The vorticity at which a superconducting disc nucleates in a non-uniform field

The linearized Ginzburg–Landau operator H = (−i∇ − A)² − 16r² acts on the continuum disc r < 1, with ∂ψ/∂r = 0 at r = 1. The field is B = 2 − 16r², so A_φ = r − 4r³. Which angular factor e^(imφ) has the lowest level E, and what is E?

Bounds, including those on the potential, are rounded outwards (lower ones down, upper ones up). Gaps come from the printed numbers.

The enclosed flux is Φ = r² − 4r⁴ quanta, and sector m has the potential (m − Φ)²/r² − 16r². Since −3 ≤ Φ ≤ 0.0625, any m < −3 or m > 1 has a higher potential everywhere than the nearer of those two, and can't be lowest. Put x = r² and write the radial function as r^|m| f(x). For f > 0 obeying the boundary conditions, a sector's lowest level lies within the range of Hf/f (Barta). When its numerator and denominator are expanded in x^j(1 − x)^(n − j), with n the larger degree, Hf/f is a weighted mean of the ratios of their coefficients. Numerical solutions suggest separating the sectors at −6.9.

The potential alone exceeds −4.1 for m = 1.

m = −1: Hf = −4x f″ − 8f′ + (2 − 23x − 8x² + 16x³)f, with f′(1) = −½f(1).
  f = 13 + 15x − 5x² − 17x³ + 12x⁴ − 2x⁵, f′ = 15 − 10x − 51x² + 48x³ − 10x⁴,
  Hf/f = (−94 − 149x + 357x² − 791x³ + 935x⁴ − 224x⁵ − 322x⁶ + 208x⁷ − 32x⁸)/(13 + 15x − 5x² − 17x³ + 12x⁴ − 2x⁵).
The ratios are −94/13 ≈ −7.23, −901/119 ≈ −7.57, −3318/464 ≈ −7.15, −7042/996 ≈ −7.07, −9460/1287 ≈ −7.35, −7733/1029 ≈ −7.52, −3700/500 ≈ −7.40, −976/136 ≈ −7.18, −112/16 ≈ −7.00, all below −6.9.

m = −3: Hf = −4x f″ − 16f′ + (6 − 39x − 8x² + 16x³)f, with f′(1) = −(3/2)f(1).
  f = 5 − 3x, f′ = −3,
  Hf/f = (78 − 213x + 77x² + 104x³ − 48x⁴)/(5 − 3x).
The ratios are 78/5 ≈ 15.60, 99/17 ≈ 5.82, −94/21 ≈ −4.48, −69/11 ≈ −6.27, −2/2 ≈ −1.00, all above −6.9.

m = −2: Hf = −4x f″ − 12f′ + (4 − 31x − 8x² + 16x³)f, with f′(1) = −f(1).
  f = 7 + 5x − 4x² − 5x³ + 3x⁴, f′ = 5 − 8x − 15x² + 12x³,
  Hf/f = (−32 − 69x + 73x² − 112x³ + 279x⁴ − 117x⁵ − 104x⁶ + 48x⁷)/(7 + 5x − 4x² − 5x³ + 3x⁴).
The ratios are −32/7 ≈ −4.57, −293/54 ≈ −5.43, −1013/173 ≈ −5.86, −1902/295 ≈ −6.45, −1939/288 ≈ −6.73, −929/161 ≈ −5.77, −222/48 ≈ −4.63, −34/6 ≈ −5.67, all above −6.9.

m = 0: Hf = −4x f″ − 4f′ − (15x + 8x² − 16x³)f, with f′(1) = 0.
  f = 5 + 8x − x² − 5x³ + 3x⁵ − x⁶, f′ = 8 − 2x − 15x² + 15x⁴ − 6x⁵,
  Hf/f = (−32 − 59x + 20x² + 31x³ − 89x⁴ + 168x⁵ − 125x⁶ − 9x⁷ + 56x⁸ − 16x⁹)/(5 + 8x − x² − 5x³ + 3x⁵ − x⁶).
The ratios are −32/5 ≈ −6.40, −347/53 ≈ −6.55, −1604/243 ≈ −6.60, −4169/632 ≈ −6.60, −6819/1027 ≈ −6.64, −7274/1083 ≈ −6.72, −5015/744 ≈ −6.74, −2185/323 ≈ −6.76, −544/81 ≈ −6.72, −55/9 ≈ −6.11, all above −6.9.

So the ground state has m = −1. Polynomials fitted to flatten Hf/f about the numerical energies, checked exactly, for it and for m = 0, which lies about 0.662 higher:
degree | E ≥ | E ≤ | m = 0 level ≥ | ≤ | E's gap/splitting | seconds
3 | −8.3 | −6.0 | −7.5 | −5.5 | 3.5 | 0.01
4 | −7.38 | −7.14 | −6.627 | −6.564 | 0.36 | 0.02
6 | −7.262 | −7.250 | −6.5986 | −6.5899 | 0.018 | 0.02
8 | −7.25637 | −7.25614 | −6.594363 | −6.594268 | 3.5e-4 | 0.03
11 | −7.25625217 | −7.25625159 | −6.59431588 | −6.59431523 | 8.8e-7 | 0.06

The candidate sectors' lowest levels are about −2.000 (m = −3), −5.704 (m = −2), −7.256 (m = −1), −6.594 (m = 0) and −1.007 (m = 1). The commutator bound H ≥ −B − 16r² would claim −2, which is false here: it omits a boundary term.

The lowest sector as B is scaled:
factor | m | lower | upper
0.3 | 0 | −8.8815 | −8.8814
0.55 | 0 | −8.3188 | −8.3187
0.85 | −1 | −7.5845 | −7.5844
1 | −1 | −7.2563 | −7.2562
1.1 | −1 | −6.9680 | −6.9679